Glauber dynamics of the Ising model with mixed couplings in a field on the square bilayer

Every site of the square bilayer (each site has 4 in-plane bonds and 1 interlayer bond) has a spin + or −. A configuration's weight has a factor 5/6 per in-plane bond with equal spins, 2 per interlayer bond with equal spins and 5 per +. At rate 1 each site is redrawn given the rest. Bound the generator's least nonzero decay rate Δ, for all large periodic systems whose sides are multiples of 6 cells.

All bounds and ranges are rounded outwards (lower limits down, upper ones up). The percentage width comes from the printed bounds.

Dobrushin's bound. A one-site difference between two coupled copies heals at rate 1. It spreads to a neighbour no faster than its influence, the total variation by which it changes that neighbour's law. So Δ ≥ 1 − Σ influence. Throughout, outside neighbours are treated as independent, even if shared or adjacent, which only adds cases. A site's law, as one neighbour (the partner) changes, with one row for each value of its odds:
other neighbours | odds +:− without the partner | P(+) if the partner is +, − | influence (decimals rounded up)
in-plane bond:
in-plane +++, interlayer + | 625:108 | 3125/3773, 125/143 | 0.0459
in-plane +++, interlayer − | 625:432 | 3125/5717, 125/197 | 0.0880
in-plane ++−, interlayer + | 25:3 | 125/143, 10/11 | 5/143
in-plane ++−, interlayer − | 25:12 | 125/197, 5/7 | 110/1379
in-plane +−−, interlayer + | 12:1 | 10/11, 72/77 | 2/77
in-plane +−−, interlayer − | 3:1 | 5/7, 18/23 | 11/161
in-plane −−−, interlayer + | 432:25 | 72/77, 2592/2717 | 360/19019
in-plane −−−, interlayer − | 108:25 | 18/23, 648/773 | 990/17779
interlayer bond:
in-plane ++++ | 3125:1296 | 3125/3773, 3125/5717 | 0.2817
in-plane +++− | 125:36 | 125/143, 125/197 | 0.2397
in-plane ++−− | 5:1 | 10/11, 5/7 | 15/77
in-plane +−−− | 36:5 | 72/77, 18/23 | 270/1771
in-plane −−−− | 1296:125 | 2592/2717, 648/773 | 0.1158
With the largest influences rounded up, 1 − (4·0.088 + 1·0.2817) gives Δ ≥ 0.3663.

Pairs. Minus the generator is a sum H of projectors hₓ = 1 − (conditional average over site x), which commute unless adjacent, so H² ≥ H + Σ{h,h′} over bonds. Also {h,h′} ≥ −c(h + h′), with c the two sites' maximal correlation given the rest. The largest distinct values:
bond | their odds without each other | joint weights | c²
in-plane | 625:432, 625:432 | [[390625,324000], [324000,186624]] | 0.00773
interlayer | 3125:1296, 3125:1296 | [[9765625,2025000], [2025000,1679616]] | 0.0793
So the largest c on each bond equals the largest influence, and this gains nothing on Dobrushin.

The coefficient of h may depend on the other sites, which h leaves alone. An exact check shows {h,h′} + ah + a′h′ ≥ 0 with these a, listed by the site's odds without its partner, for partner +, −:
in-plane bond: 625:108 → 0.04, 0.1; 625:432 → 0.06, 0.14; 25:3 → 0.04, 0.08; 25:12 → 0.06, 0.15; 432:25 → 0.02, 0.05; 108:25 → 0.05, 0.14; 12:1 → 0.03, 0.07; 3:1 → 0.05, 0.15
interlayer bond: 3125:1296 → 0.32, 0.25; 125:36 → 0.28, 0.17; 1296:125 → 0.27, −0.07; 5:1 → 0.26, 0.09; 36:5 → 0.26, 0.01
Over its bonds, a site's a add up, for example, to 4·0.04 + 0.32 = 0.48 amid in-plane ++++, interlayer +; 0.1 + 3·0.04 + 0.28 = 0.5 amid in-plane +++−, interlayer +; 2·0.08 + 2·0.03 + 0.26 = 0.48 amid in-plane ++−−, interlayer +; 4·0.06 + 0.25 = 0.49 amid in-plane ++++, interlayer −; 0.14 + 3·0.06 + 0.17 = 0.49 amid in-plane +++−, interlayer −; 2·0.15 + 2·0.05 + 0.09 = 0.49 amid in-plane ++−−, interlayer −; 0.02 + 3·0.07 + 0.26 = 0.49 amid in-plane +−−−, interlayer +; 0.05 + 3·0.15 + 0.01 = 0.51 amid in-plane +−−−, interlayer −. The largest possible sum is 0.51, so Δ ≥ 0.49.

Clusters. A semidefinite program shares the products in H² among the bonds and the connected sets of k sites, so that each set's Σb{h,h′} + Σah is ≥ 0 for every boundary. Then Δ ≥ 1 − Σa, summed over the sets that contain a site.
k | shapes | boundary cases | Δ ≥ (each a constant) | Δ ≥ (each a depends on the neighbours) | unknowns in the latter | seconds
2 | 2 | 51 | 0.3667 | 0.537 | 26 | 0.06
3 | 2 | 427 | 0.447 | 0.546 | 107 | 1
4 | 7 | 4042 | 0.508 | 0.552 | 299 | 115
Without the positive products of non-neighbours, k = 4 gives 0.551.

Upper bound. Δ ≤ ⟨H²⟩/⟨H⟩ for any test function. Take Σεₓuₓ, with u = 1, −1 on +, − and ε changing sign across in-plane bonds only. With dₓ = hₓuₓ, the ratio is 1 + 2Σ_bonds Re(ε*ε′)⟨dd′⟩/Σ_sites |ε|²⟨d²⟩. Each average lies between its extremes over all boundary conditions of a surrounding patch:
patch | ⟨d²⟩ | ⟨dd′⟩ in-plane | ⟨dd′⟩ interlayer | Δ ≤
10 sites (0.02 s) | 0.46 to 0.627 | 0.0161 to 0.0318 | −0.17 to −0.132 | 0.687
14 sites (0.04 s) | 0.544 to 0.611 | 0.0202 to 0.031 | −0.163 to −0.134 | 0.649
20 sites (1 s) | 0.548 to 0.59 | 0.0256 to 0.0296 | −0.152 to −0.136 | 0.596
Per cell, the last is 1 + (−8·0.0256 − 2·0.136)/(2·0.59). So 0.552 ≤ Δ ≤ 0.596, a width of 7.4% of the upper bound.